Ground-state bootstrap of a loop of three Josephson junctions

Superconducting islands 1 and 2 and the ground, 0, are joined by the junctions 1–0 (area 2), 1–2 and 2–0 (area 0.5). A junction of the default area, 1, has capacitance C and Josephson energy 3, in units of e²/2C. H = 4nᵀc⁻¹n + V, where c is the capacitance matrix in units of C, nⱼ = −i ∂/∂φⱼ counts Cooper pairs, with no cut-off, and
  V = −6 cos φ₁ − 1.5 cos φ₂ − 3 cos(φ₁ − φ₂).
Bound the ground energy E₀ on both sides.

Bounds, including derived ones, are rounded outwards (lower ones down, upper ones up). Gaps and growth factors come from the printed numbers.

Here c = [3, −1; −1, 1.5], so the charging energy is (12n₁² + 16n₁n₂ + 24n₂²)/7. The ground state is invariant under (φ₁, φ₂) → (−φ₁, −φ₂). For an angle θ, write i[H, θ] = 2κm with [θ, m] = i, and V′ = i[m, V]. The stationarity of m sin tθ is the recursion 2κt⟨m cos tθ m⟩ = ⟨V′ sin tθ⟩ − ½κt³⟨cos tθ⟩. For instance, at t = 1:
  θ = φ₁: κ = 12/7, m = (3n₁ + 2n₂)/3, V′ = 6 sin φ₁ + sin φ₂ + sin(φ₁ − φ₂)
    ⟨m cos θ m⟩ = (42 − 12⟨cos φ₁⟩ + 7⟨cos φ₂⟩ − 42⟨cos 2φ₁⟩ − 7⟨cos(φ₁ + φ₂)⟩ + 7⟨cos(φ₁ − φ₂)⟩ − 7⟨cos(2φ₁ − φ₂)⟩)/48
  θ = φ₁ − φ₂: κ = 20/7, m = 0.2n₁ − 0.8n₂, V′ = 1.2 sin φ₁ − 1.2 sin φ₂ + 3 sin(φ₁ − φ₂)
    ⟨m cos θ m⟩ = (105 + 42⟨cos φ₁⟩ + 42⟨cos φ₂⟩ − 100⟨cos(φ₁ − φ₂)⟩ − 42⟨cos(2φ₁ − φ₂)⟩ − 42⟨cos(φ₁ − 2φ₂)⟩ − 105⟨cos(2φ₁ − 2φ₂)⟩)/400
  θ = φ₂: κ = 24/7, m = (n₁ + 3n₂)/3, V′ = 2 sin φ₁ + 1.5 sin φ₂ − 2 sin(φ₁ − φ₂)
    ⟨m cos θ m⟩ = (21 + 28⟨cos φ₁⟩ − 48⟨cos φ₂⟩ − 28⟨cos(φ₁ + φ₂)⟩ + 28⟨cos(φ₁ − φ₂)⟩ − 21⟨cos 2φ₂⟩ − 28⟨cos(φ₁ − 2φ₂)⟩)/192

For a real periodic F, H is the local energy ε = (H exp F)/exp F plus a positive form in the operators ∂ⱼ − ∂ⱼF. Take
  F = 1.15 cos φ₁ + 0.26 cos φ₂ + 0.54 cos(φ₁ − φ₂)
  ∂₁F = −1.15 sin φ₁ − 0.54 sin(φ₁ − φ₂)
  ∂₂F = −0.26 sin φ₂ + 0.54 sin(φ₁ − φ₂)
  ε = (−58311 − 152232 cos φ₁ − 33720 cos φ₂ + 39675 cos 2φ₁ + 11960 cos(φ₁ + φ₂) − 62960 cos(φ₁ − φ₂) + 4056 cos 2φ₂ + 12420 cos(2φ₁ − φ₂) + 11232 cos(φ₁ − 2φ₂) + 14580 cos(2φ₁ − 2φ₂))/35000
A sum of squares proves ε ≥ −6.43, so E₀ ≥ −6.43. With more harmonics,
  F = 1.49 cos φ₁ + 0.25 cos φ₂ − 0.09 cos 2φ₁ + 0.7 cos(φ₁ − φ₂) − 0.01 cos(2φ₁ − φ₂) − 0.04 cos(2φ₁ − 2φ₂)
  ε = (−96155 − 117668 cos φ₁ − 43600 cos φ₂ + 45103 cos 2φ₁ + 17420 cos(φ₁ + φ₂) − 43108 cos(φ₁ − φ₂) + 3462 cos 2φ₂ − 16092 cos 3φ₁ − 1800 cos(2φ₁ + φ₂) + 22260 cos(2φ₁ − φ₂) + 16384 cos(φ₁ − 2φ₂) + 972 cos 4φ₁ − 3712 cos(3φ₁ − φ₂) + 8400 cos(2φ₁ − 2φ₂) + 144 cos(4φ₁ − φ₂) − 3224 cos(3φ₁ − 2φ₂) − 1600 cos(2φ₁ − 3φ₂) + 298 cos(4φ₁ − 2φ₂) − 5600 cos(3φ₁ − 3φ₂) + 96 cos(4φ₁ − 3φ₂) + 320 cos(4φ₁ − 4φ₂))/35000
Now ε ≥ −6.23, so E₀ ≥ −6.23.

At level L, an operator O combines products of up to L of V's exponentials, and of up to L − 1 with one nⱼ. Every state has ⟨O†O⟩ ≥ 0, and the ground state is stationary and has ⟨O†[H, O]⟩ ≥ 0 too. The least and greatest ⟨H⟩ that they allow bound E₀, by exactly checked semidefinite duals. The gap is from the lower bound to the best trial energy, relative to the zero-point energy, E₀ − min V ≈ 4.55.

L | operators | lower, from ⟨O†O⟩ alone | lower | upper | gap | seconds
1 | 9 | −6.43 | −6.32 | none | 0.081 | 0.09
2 | 33 | −5.991 | −5.9558 | −4.91 | 0.0014 | 0.4
3 | 75 | −5.9574 | −5.94977 | −5.81 | 2.7×10⁻⁵ | 4
4 | 135 | −5.9513 | −5.9496521 | −5.878 | 1.1×10⁻⁶ | 35

Trial states give E₀ ≤ −5.48 (a product state) and E₀ ≤ −5.9496469 (all |nⱼ| ≤ 15). The bootstrap's upper bound can't pass about −5.922, the ground energy with n shifted by (0, 0.5), whose commutators are the same. With constraints left out at level 2:

restriction | lower | distance from the best trial energy grows by
only multiples of one term's angle | −5.9588 | ×1.5
⟨O†[H, O]⟩ ≥ 0 only at level 1, stationarity kept | −5.989 | ×6.4
no new operator uses φ₁ | −5.986 | ×5.9
no new operator uses φ₁ − φ₂ | −5.975 | ×4.1
no new operator uses φ₂ | −5.962 | ×2.0

The constraints bound other means too. The last two columns are uncertified.

mean of | certified at level 2, with ⟨H⟩ ≤ the trial energy | an optimum of ⟨O†O⟩ ≥ 0 at level 1 | product state
cos φ₁ | [0.8203, 0.8233] | 0.82 | 0.84
cos(φ₁ − φ₂) | [0.690, 0.710] | 0.71 | 0.54
cos φ₂ | [0.644, 0.664] | 0.66 | 0.65
n₁² | [0.794, 0.815] | 0.66 | 0.69
n₁n₂ | [−0.258, −0.235] | −0.19 | 0 within 10⁻⁴
n₂² | [0.349, 0.382] | 0.28 | 0.27

O = −sin φ₁ − 0.1 sin φ₂ has zero mean, ⟨O[H, O]⟩ ≤ 1.403 and ⟨O²⟩ ≥ 0.301, so E₁ − E₀ ≤ 4.662 (diagonalization gives 4.212). With a flux phase of π/2 on junction 1–2 instead, level 2 and a trial state put E₀ in [−5.3003, −5.2958], higher by at least 0.649. With a flux phase of π on junction 1–2 instead, level 2 and a trial state put E₀ in [−4.3549, −4.3511], higher by at least 1.59. The harmonic approximation min V + ½Σω, with min V ≈ −10.5 and ω ≈ 4.90, 4.90, gives −5.6, which is provably too high.